Extended Bose–Hubbard model on the pyrochlore lattice at fixed chemical potential: moment bootstrap

Each site of the infinite pyrochlore lattice (corner-sharing tetrahedra) holds any number of bosons, n = b†b. A site has 6 neighbours.
H = −Σ_⟨ij⟩ (b_i†b_j + h.c.) + 4 Σ_⟨ij⟩ n_i n_j + 30 Σ n_i(n_i − 1) − 93 Σ n_i.
Bound e, the lowest energy per site over all particle numbers.

Bounds and proved ranges are rounded outwards (lower ends down, upper ends up). Gaps come from the rounded bounds.

For a first lower bound, dropping (b_i − b_j)†(b_i − b_j) ≥ 0 and n_i n_j ≥ 0 from every bond leaves 30n(n − 1) − 99n on each site. For n = 0, 1, 2, … this convex function starts 0, −99, −138, −117, −36, so e ≥ −138.

Trial states give the upper bounds −86.18 from a mean-field product with ⟨n⟩ = 1.46 and |⟨b⟩| = 0.84; −86.49 from a product of clusters of 4 sites.

The bootstrap works with the moments of a large periodic lattice's ground state, which stays a ground state when averaged over the space group, complex conjugation and the global phase. Let 1 be a neighbour of site 0, and average over the choices. Then
e = −93⟨n⟩ + 30⟨b†²b²⟩ − 6⟨b₀†b₁⟩ + 12⟨n₀n₁⟩.
Minimizing this under constraints that the ground state obeys gives a lower bound. For any operators O, the matrix ⟨O†O′⟩ is positive (positivity), and ⟨[H, O]⟩ = 0 (stationarity). As no O can lower the energy, the matrix G(O, O′) = ½⟨O†[H, O′] + O′†[H, O]⟩ is positive too (stability). For example,
G(b, b) = 93⟨n⟩ − 60⟨b†²b²⟩ + 6⟨b₀†b₁⟩ − 24⟨n₀n₁⟩
G(b†, b†) = −93 + 51⟨n⟩ + 60⟨b†²b²⟩ − 6⟨b₀†b₁⟩ + 24⟨n₀n₁⟩
G(n, n) = 6⟨b₀†b₁⟩
G(b², b²) = 126⟨b†²b²⟩ − 120⟨b†³b³⟩ + 12⟨b₀†²b₀b₁⟩ − 48⟨b₀†²b₁†b₀²b₁⟩
G(b†b², b†b²) = 33⟨b†²b²⟩ − 87⟨b†³b³⟩ − 60⟨b†⁴b⁴⟩ + 12⟨b₀†²b₀b₁⟩ − 24⟨b₀†²b₁†b₀²b₁⟩ + 6⟨b₀†³b₀²b₁⟩ − 24⟨b₀†³b₁†b₀³b₁⟩
G(b†², b†²) = −252 + 312⟨n⟩ + 594⟨b†²b²⟩ + 120⟨b†³b³⟩ − 24⟨b₀†b₁⟩ + 192⟨n₀n₁⟩ − 12⟨b₀†²b₀b₁⟩ + 48⟨b₀†²b₁†b₀²b₁⟩
G(b, b†b²) = 33⟨b†²b²⟩ − 60⟨b†³b³⟩ + 6⟨b₀†²b₀b₁⟩ − 24⟨b₀†²b₁†b₀²b₁⟩

The first rung is positivity for the operators 1, b₀², b₀³, and b, b† and n on site 0 and its 6 neighbours. Later rungs add stationarity and stability, which grow with the moments in use, and these groups of operators with their adjoints (not counting any that the first rung has):
hops (12 operators): b_i†b_j, n_j on bonds at site 0
far (36 operators): b within two steps
cubics (62 operators): b_i, n_i b_i, n_i b_j, b_i†b_j² on the hops' bonds
pairs (25 operators): b_i², b_i b_j there
quartics (37 operators): b_i†²b_i², b_i†²b_i b_j, n_i n_j there
integers: ⟨O†(n₀ − m)(n₀ − m − 1)O′⟩ is positive, for m = 0…3 and O of degree 2 or less
Each dual certificate is checked in interval arithmetic. Its residual is controlled by a priori bounds ⟨b†ᵏbᵏ⟩ ≤ 2.7, 4.4, 5.2, 3.7, … for k = 1, 2, …, which follow from G(bᵏ, bᵏ) ≥ 0.

Each row keeps the earlier constraints. Where there was a choice, the first column shows the gap that each candidate would leave, and the best was taken. Gaps to −86.49 are relative to the size of the best trial state's hopping energy, which is 4.30.
gap if added | added | moments | largest matrix | e ≥ | gap | seconds (other candidates excluded)
– | first rung | 9 | 8 | −99.06 | 292% | 0.03
– | stationarity and stability | 29 | 8 | −99.06 | 292% | 0.03
hops 116%, far 292%, cubics 143%, pairs 292%, quartics 146%, integers 143% | hops | 89 | 20 | −91.48 | 116% | 0.08
far 116%, cubics 110%, pairs 114%, quartics 33%, integers 48% | quartics | 218 | 57 | −87.91 | 33% | 0.3
far 33%, cubics 32%, pairs 33%, integers 28% | integers | 218 | 57 | −87.70 | 28% | 0.4
far 28%, cubics 28%, pairs 28% | cubics | 643 | 57 | −87.69 | 28% | 3
far 25%, pairs 28% | far | 1199 | 57 | −87.55 | 25% | 7
– | pairs | 1202 | 57 | −87.54 | 24% | 8
The last rung has 59 stationarity equations. Its gap is 61% without stability, 36% without hops, 32% without quartics, 30% without integers, 28% without cubics, 28% without far, 25% without stationarity and 25% without pairs.

Some optimal moments of the first and last rungs follow. They are uncertified, and quantities at an optimum use their unrounded values. Extremizing a moment on the last rung, with the energy held below the best trial state's, proves a range for it. A dash marks a first-rung moment that isn't in e, or a range that wasn't calculated.
moment | first rung | last rung | proved range
⟨n⟩ | 1.54 | 1.48 | 1.29 to 1.65
⟨b†²b²⟩ | 0.82 | 0.97 | 0.59 to 1.31
⟨b₀†b₁⟩ | 1.54 | 0.81 | 0.51 to 0.93
⟨n₀n₁⟩ | 2.358 | 2.124 | –
⟨b†³b³⟩ | – | 0.043 | –
At the last optimum, G(b, b†b²)² ≤ G(b, b) G(b†b², b†b²) reads 2.99² ≤ 32.9 × 5.56. The density is strictly between 1 and 2, which excludes a Mott insulator of integer filling. In all, −87.54 ≤ e ≤ −86.49. Fitted to the last rung's moments, the operator A ≈ b₀ + 5.57n₀b₀ − 1.89 Σ_j b_j + 0.85n₀ Σ_j b_j − 0.41 Σ_j n_j b_j has ⟨A†A⟩ = 0.022 before rounding, against 1.5 for its first term alone, so its square is a nearly tight constraint.

With stationarity, stability, hops, quartics and integers added, at other chemical potentials:
coefficient of Σ n | e ≥ | trial state's e | ⟨n⟩
−63 | −51.304 | −51.211 | 0.994 to 1.017
−78 | −67.52 | −66.74 | 1.04 to 1.38
−108 | −111.97 | −110.55 | 1.52 to 1.92
−123 | −139.77 | −138.61 | 1.77 to 2.05